Flux 0 or π in the Hubbard model on a chain with four-rings and five sites per cell

Spin-½ electrons move on an infinite one-dimensional lattice with sites A, B, C, D and E in each cell. Each cell's bonds, with the far end's cell offset in brackets, are of three types:
  α: A–C, B–C
  β: A–E, B–E
  γ: C–D, C–D(1)
Coordination numbers are 2 for A, B, D and E, and 4 for C.

  H = −Σ_bonds t T_ij + Σ_sites U d_i,

with T_ij = Σ_σ (c†_iσ c_jσ + h.c.), n_i = n_i↑ + n_i↓ and d_i = n_i↑ n_i↓. Here t = 1 and U = 4. In a second model t has the opposite sign on A–C, in every cell. Which has the lower ground-state energy per site e, at n = 1/5, 2/5, 4/5, 1 and 6/5 electrons per site?

Bounds are rounded outwards (lower ones down, upper ones up). Gaps come from the printed numbers.

Only the product of signs around a ring matters. The mean diagonal element of the k-th power of the matrix −t_ij sums closed walks of k steps. For k = 2 to 6 it is 2.4, 0, 12, 0 and 67.2 in the first model, and 2.4, 0, 8.8, 0 and 38.4 in the second, so rings of four sites tell them apart.

Lower bounds come from Anderson's argument. In a symmetry-averaged state equivalent terms have equal means, so one cell of H − μ Σ n_i has the same mean as any cluster operator h with the same total coefficient for each type of term. That mean is at least the lowest level of h over all particle numbers. The equivalent sites are A ~ B. In the second model the symmetries may change signs of c, so within a type a hopping on a reversed bond counts with a minus sign. The coefficients are optimized on the sites A0 C0 D0 E0, and then on C0 A1 B1 C1 D1 E1 C2 D2, there with T_ij and S_i·S_j allowed on further pairs (S_i the spin at i), in 4 s a point. Sites are named by position, so B1 is site B of cell 1. Upper bounds are from matrix-product states of bond dimension up to 56. The gap between the two is given relative to the energy that the upper bound gains over uncorrelated sites, filled at random so as to minimize just the on-site terms.

For the first model at n = 4/5, with sites numbered from 1 as listed, the coefficients on four sites, at μ = 0.47, round to
  h = −2 T_12 − 2 T_14 − 2 T_23 + 8 d_1 + 4 d_2 + 4 d_3 + 4 d_4 − 0.94 n_1 − 0.47 n_2 − 0.47 n_3 − 0.47 n_4.
With 0, 1, 2, … electrons the lowest levels are about 0.00, −3.89, −6.70, −7.590, −7.591, −4.13, 0.13, 6.57, 15.30. The proved minimum gives e ≥ [−7.5913 + 0.47 × 4]/5 ≥ −1.1423. A separate certificate, not shown, has less rounded coefficients, and its own minimum over all particle numbers gives −1.1422.

The table's other lower bounds, including all those on 8 sites, come from separate certificates that are not shown. Unless stated otherwise, what follows uses the better lower bound in each row.
n | model | lower bound, 4 sites | lower bound, 8 sites | upper bound | uncorrelated sites | gap
1/5 | first | −0.5227 | −0.4938 | −0.4742 | 0 | 4.1%
1/5 | second | −0.5227 | −0.4403 | −0.4203 | 0 | 4.8%
2/5 | first | −0.9155 | −0.8116 | −0.8092 | 0 | 0.30%
2/5 | second | −0.9155 | −0.7170 | −0.6988 | 0 | 2.6%
4/5 | first | −1.1422 | −0.8173 | −0.7769 | 0 | 5.2%
4/5 | second | −1.1422 | −0.9021 | −0.8802 | 0 | 2.5%
1 | first | −1.0347 | −0.6152 | −0.5939 | 0 | 3.6%
1 | second | −1.0347 | −0.6811 | −0.6724 | 0 | 1.3%
6/5 | first | −0.3422 | −0.0173 | 0.0230 | 0.8000 | 5.2%
6/5 | second | −0.3422 | −0.1021 | −0.0802 | 0.8000 | 2.5%

The second energy minus the first lies, at
  n = 1/5: between −0.4403 + 0.4742 = 0.0339 and −0.4203 + 0.4938 = 0.0735, so the first model is lower.
  n = 2/5: between −0.7170 + 0.8092 = 0.0922 and −0.6988 + 0.8116 = 0.1128, so the first model is lower.
  n = 4/5: between −0.9021 + 0.7769 = −0.1252 and −0.8802 + 0.8173 = −0.0629, so the second model is lower.
  n = 1: between −0.6811 + 0.5939 = −0.0872 and −0.6724 + 0.6152 = −0.0572, so the second model is lower.
  n = 6/5: between −0.1021 − 0.0230 = −0.1251 and −0.0802 + 0.0173 = −0.0629, so the second model is lower.
The 4-site bound has no ring in it, so it cannot tell the models apart. By continuity the two energies cross between n = 2/5 and 4/5.